Bounds on the magnetization curve of the spin-1/2 Heisenberg antiferromagnet on a bond-depleted body-centred cubic lattice, J = (1, 2/3)

Spins 1/2 sit on an infinite body-centred cubic lattice with 1/4 of its bonds removed. Its 3D cell has two sites (A, B), and B(0,0,1) is B shifted by (0,0,1) cells. Each cell's six bonds form two symmetry classes:
class 1, J₁ = 1: A–B, A–B(0,0,1), A–B(−1,−1,0), A–B(−1,−1,1) (making sheets)
class 2, J₂ = 2/3: A–A(1,0,0), A–A(0,1,0) (making sheets)
H = Σ J Sᵢ·Sⱼ − h Σ Sᶻᵢ counts each bond once, with ħ = 1. Bound the ground-state energy per site e at every h ≥ 0, and the field h* at which all spins become polarized.

Decimal bounds and ranges are rounded outwards (lower ends down, upper ends up). Gaps and the trial energy's size come from the rounded bounds.

Let c₁, c₂ be the mean of ⟨S·S⟩ over each class, and m that of ⟨Sᶻ⟩, which by site letter is m = (1/2)m(A) + (1/2)m(B). Then e = 2c₁ + (2/3)c₂ − hm. A piece with total spin T has Tᶻ ≤ T, so any rising line under its levels, plotted against T, is an operator inequality in Tᶻ. Averaged over the piece's symmetry copies, it holds for these means in any state. S₁, S₂, … are a piece's spins as listed, and a sum of spins shares its letter with its quantum number.

The bond A–B has levels −3/4, 1/4 at T = 0, 1, so c₁ ≥ max[−3/4, m(A) + m(B) − 3/4].
The bond A–A(1,0,0) likewise gives c₂ ≥ max[−3/4, 2m(A) − 3/4].
(a) On the complete bipartite graph of 2 + 3 sites {A, A(1,1,0), B, A(1,0,0), B(0,0,1)}, K = S₁+S₂, L = S₃+S₄+S₅ and T = K+L give K·L = (1/2)T(T+1) − (1/2)L(L+1) − (1/2)K(K+1). Its lowest level for each T is −5/2, −1, 3/2 at T = 1/2, 3/2, 5/2, and Tᶻ averages to 3m(A) + 2m(B). So
  4c₁ + 2c₂ ≥ max[−5/2, (9/2)m(A) + 3m(B) − 13/4, (15/2)m(A) + 5m(B) − 19/4].
(b) On the four-arm star {A, B, B(0,0,1), B(−1,−1,0), B(−1,−1,1)}, K = S₂+S₃+S₄+S₅ and T = S₁+K give S₁·K = (1/2)T(T+1) − (1/2)K(K+1) − 3/8. Its lowest level for each T is −1, −3/2, 1 at T = 1/2, 3/2, 5/2, and Tᶻ averages to m(A) + 4m(B). So
  4c₁ ≥ max[−3/2, (5/2)m(A) + 10m(B) − 21/4].
(c) On the eight-arm star {A, B, A(1,0,0), A(−1,0,0), A(0,1,0), A(0,−1,0), B(0,0,1), B(−1,−1,0), B(−1,−1,1)}, K = S₂+…+S₉ and T = S₁+K give S₁·K = (1/2)T(T+1) − (1/2)K(K+1) − 3/8. Its lowest level for each T is −1, −3/2, −2, −5/2, 2 at T = 1/2, 3/2, 5/2, 7/2, 9/2, and Tᶻ averages to 5m(A) + 4m(B). So
  4c₁ + 4c₂ ≥ max[−5/2, (45/2)m(A) + 18m(B) − 73/4].

Minimizing e under these, with c₁ ≤ 1/4, c₂ ≤ 1/4, |m(A)| ≤ 1/2 and |m(B)| ≤ 1/2, gives a broken line:
h | optimal c₁, c₂ | optimal m(A), m(B) | e ≥
0 to 8/3 | −3/8, −1/4 | 0, 3/8 | −11/12 − (3/16)h
8/3 to 62/15 | −7/22, −27/88 | 1/22, 17/44 | −37/44 − (19/88)h
62/15 to 6 | −3/28, −2/7 | 3/14, 3/7 | −17/42 − (9/28)h
above 6 | 1/4, 1/4 | 1/2, 1/2 | 2/3 − (1/2)h
As e is concave in h, and its slope is at least −1/2, only the corners need proof, each by a positive combination of the inequalities:
  h = 0: e = (4/3)c₁ + (2/3)(c₁ + c₂) ≥ −1/2 − 5/12 = −11/12
  h = 8/3: e = (4/3)(c₁ − m(A) − m(B)) + (2/3)(c₁ + c₂) ≥ −1 − 5/12 = −17/12
  h = 62/15: e = (2/5)(c₁ − m(A) − m(B)) + (1/6)(8c₁ + 4c₂ − 9m(A) − 6m(B)) + (1/30)(8c₁ − 5m(A) − 20m(B)) ≥ −3/10 − 13/12 − 7/20 = −26/15
  h = 6: e = (2/9)(c₁ − m(A) − m(B)) + (1/6)(8c₁ + 4c₂ − 15m(A) − 10m(B)) + (1/18)(8c₁ − 5m(A) − 20m(B)) ≥ −1/6 − 19/12 − 7/12 = −7/3

Trial states give upper bounds. In the cone state the spins have azimuth 0° at A, 180° at B, advancing by 180°, 180° and 0° per cell along the axes, and one polar angle θ. So e ≤ −(2/3) sin²θ + (2/3) cos²θ − (1/2)h cos θ, which is least at cos θ = (3/16)h, up to 1.
State 1 has all spins up: c₁ = 1/4, c₂ = 1/4 and m = 1/2, so e ≤ 2/3 − (1/2)h.

The pieces are added one at a time below. Gaps are relative to 0.666, the size of the trial energy at h = 0. The last column is what the inequalities allow once e is at most the trial energy, before that is rounded.
h | e ≥ from bonds | with (a) | with (b) | with (c) | e ≤ | gap | m over its saturated value
0 | −2.000 | −1.334 | −1.084 | −0.917 | −0.666 (cone) | 38% | ≤ 0.52
1 | −2.000 | −1.334 | −1.234 | −1.105 | −0.713 (cone) | 59% | ≤ 0.65
2 | −2.000 | −1.445 | −1.384 | −1.292 | −0.854 (cone) | 66% | ≤ 0.74
3 | −2.000 | −1.612 | −1.534 | −1.489 | −1.088 (cone) | 60% | 0.11 to 0.83
4 | −2.000 | −1.778 | −1.709 | −1.705 | −1.416 (cone) | 43% | 0.25 to 0.92
5 | −2.250 | −2.056 | −2.012 | −2.012 | −1.838 (cone) | 26% | 0.36 to 0.99

Above h = 6 the lower bound equals the polarized state's energy, so h* ≤ 6. The cone is lower than that state up to h = 16/3. Small tilts εu, with u = 2, −1 on A, B and reversed with each step along the first or second axis, do better. As Σ(uᵢ − uⱼ)² is 36 and 32 by class, they change a cell's energy by ε²/2 times hΣSᵢuᵢ² − ΣJSᵢSⱼ(uᵢ − uⱼ)² = (5/2)h − 43/3, which is negative for h < 86/15. So 5.733 ≤ h* ≤ 6.000.